Temple's bound for Li₂He₂H¹⁰⁺ as a piece of the face-centred cubic lattice

Nuclei 1–5, of charges 1, 3, 3, 2, 2, are fixed at (0,1,0), (1,0,0), (1,2,0), (2,0,1) and (2,2,1), in units of 0.8/√2. An electron in ℝ³, at distances r₁, …, r₅ from them, has H = −½Δ − 1/r₁ − 3/r₂ − 3/r₃ − 2/r₄ − 2/r₅ in atomic units. We enclose its ground energy E from a trial function's mean ⟨H⟩ and variance σ².

Bounds are rounded outwards (lower ones down, upper ones up), and gaps come from the printed numbers. Each basis's ⟨H⟩ and Eckart's numerator are rounded up, and ρ and Eckart's denominator down.

The point group Cs makes the sites within {2,3} and {4,5} equivalent. The distances, which the sums use unrounded, are
site | to 1 | to 2 | to 3 | to 4 | to 5 | others' charge/distance, summed | ⟨H⟩ in its 1s orbital
1 | 0 | 0.8 | 0.8 | 1.39 | 1.39 | 10.4 | −7.73
2 | 0.8 | 0 | 1.13 | 0.8 | 1.39 | 7.85 | −12.2
4 | 1.39 | 0.8 | 1.39 | 0 | 1.13 | 8.40 | −9.90

The ground state has no node, so the group leaves it unchanged, and all trial functions below are invariant too. If ρ is at most the next level of that symmetry, then ⟨(H−E)(H−ρ)⟩ ≥ 0, so E ≥ ⟨H⟩ − σ²/(ρ − ⟨H⟩) once ⟨H⟩ < ρ. Birman–Schwinger with N Sturmian shells on each of the 5 sites and a bounded tail certifies these floors under the first three such levels:
N | lowest | second | third | time
2 | −16.6 | −13.0 | −10.7 | 20 ms
4 | −13.7 | −9.90 | −8.04 | 20 ms
6 | −13.5 | −9.63 | −7.89 | 70 ms
8 | −13.4 | −9.58 | −7.88 | 0.2 s
11 | −13.34 | −9.559 | −7.864 | 2.3 s
So take ρ = −9.56.

As a first trial function u, add up
3e^(−4r₁²);
e^(−0.8rᵢ²) + 10e^(−4rᵢ²) + 7e^(−25rᵢ²) for i = 2,3;
3e^(−4rᵢ²) + e^(−25rᵢ²) for i = 4,5.
With T = −½Δ and V = T − H, normalized u has ⟨T⟩ = 3.97, ⟨V⟩ = 16.90, ‖Tu‖² = 60.8, 2⟨Tu,Vu⟩ = 225.1 and ⟨V²⟩ = 352.1. So ⟨H⟩ is in [−12.94, −12.93] and σ² = ‖Hu‖² − ⟨H⟩² ≈ 60.8 − 225.1 + 352.1 − 167.4, from unrounded integrals, is at most 20.5, which gives E ≥ −12.94 − 20.5/3.37 ≥ −19.1.

Now give each site Gaussians with exponents 0.2×2.5ʲ, j = 0–31 for s, 1–10 for p, 1–6 for d and 2–4 for f, and keep their combinations of that symmetry; the interval integrals take 5.7 s. Temple uses the Ritz vector, and Lehmann's bound is Temple's maximized over the basis, which grows in j or in angular momentum, whichever gives the smaller σ². The split is the percentage of σ² within 0.04 of a site, from 0.04 to 0.4, and beyond 0.4 (uncertified).
basis | size | ⟨H⟩ | σ² ≤ | split | Temple | Lehmann | its gap/(−E)
s, j≤3 | 12 | −12.66 | 22.4 | 34/51/15 | −19.9 | −18.3 | 42%
s, j≤6 | 21 | −13.04 | 16.3 | 75/16/9 | −17.8 | −16.4 | 25%
s, j≤10 | 33 | −13.05 | 5.07 | 56/15/29 | −14.6 | −14.4 | 10%
s, j≤15 | 48 | −13.053 | 2.54 | 12/30/58 | −13.79 | −13.73 | 5.1%
sp, j≤15 | 128 | −13.305 | 0.502 | 54/10/36 | −13.44 | −13.43 | 0.94%
sp, j≤20 | 143 | −13.3056 | 0.267 | 14/19/67 | −13.377 | −13.361 | 0.42%
spd, j≤20 | 221 | −13.3170 | 0.0424 | 66/7/27 | −13.329 | −13.328 | 0.083%
spd, j≤25 | 236 | −13.31704 | 0.0175 | 18/17/65 | −13.3217 | −13.3211 | 0.030%
spdf, j≤25 | 290 | −13.31744 | 0.00411 | 68/8/24 | −13.3186 | −13.3185 | 0.0080%
spdf, j≤31 | 308 | −13.317441 | 0.00153 | 14/21/65 | −13.31785 | −13.31780 | 0.0027%
In the last row Temple's bound is 0.00153/3.76 ≈ 0.00041 under ⟨H⟩, and beats the Sturmian floor −13.34.

Raising the top exponent from 49 to 1907 divides σ² by 3.2 and lifts Temple's bound by 3.2, while the unrounded ⟨H⟩ moves by 0.01. A missing cusp costs variance in proportion to (charge × ψ)² at the site. The best ψ has |ψ| = 0.48 at {1}, |ψ| = 1.9 at {2,3} and |ψ| = 0.56 at {4,5}, which, counting every site, predicts shares of <1%, 96% and 4%; within 0.04 of the sites, the row s, j≤6 has <1%, 96% and 4%.

Leaving out some of the 308 functions moves the two unrounded bounds as follows:
left out | ⟨H⟩ rises by | Lehmann falls by
j>10 | 5.1×10⁻⁵ | 0.45
exponents up to 0.5 | 1.0×10⁻⁵ | 3.7×10⁻⁵
p | 0.010 | 0.070
d | 0.0061 | 0.021
f | 0.00040 | 0.0026
those on {1} | 0.0024 | 0.0078
those on {2,3} | 0.41 | 0.45
those on {4,5} | 0.024 | 0.016

With ρ = −13 from N = 2, Temple's last gap would be 0.0048 in place of 0.00041. Ignoring symmetry, ρ couldn't exceed the first excited level, about −11.60 (uncertified), which would widen the gap at least 2.1-fold. Lehmann's method with two levels under ρ = −7.87 gives E ≥ −13.31769. Its floor for the second level of this symmetry, with the second Ritz value, puts that level in [−9.54424, −9.54363], which is [3.77320, 3.77406] above E. By Eckart's inequality, at most (⟨H⟩ − E)/(ρ − E) ≤ 0.00025/3.75 ≤ 6.7×10⁻⁵ of the last Ritz vector's squared norm lies outside the true state. Altogether −13.31769 ≤ E ≤ −13.317441.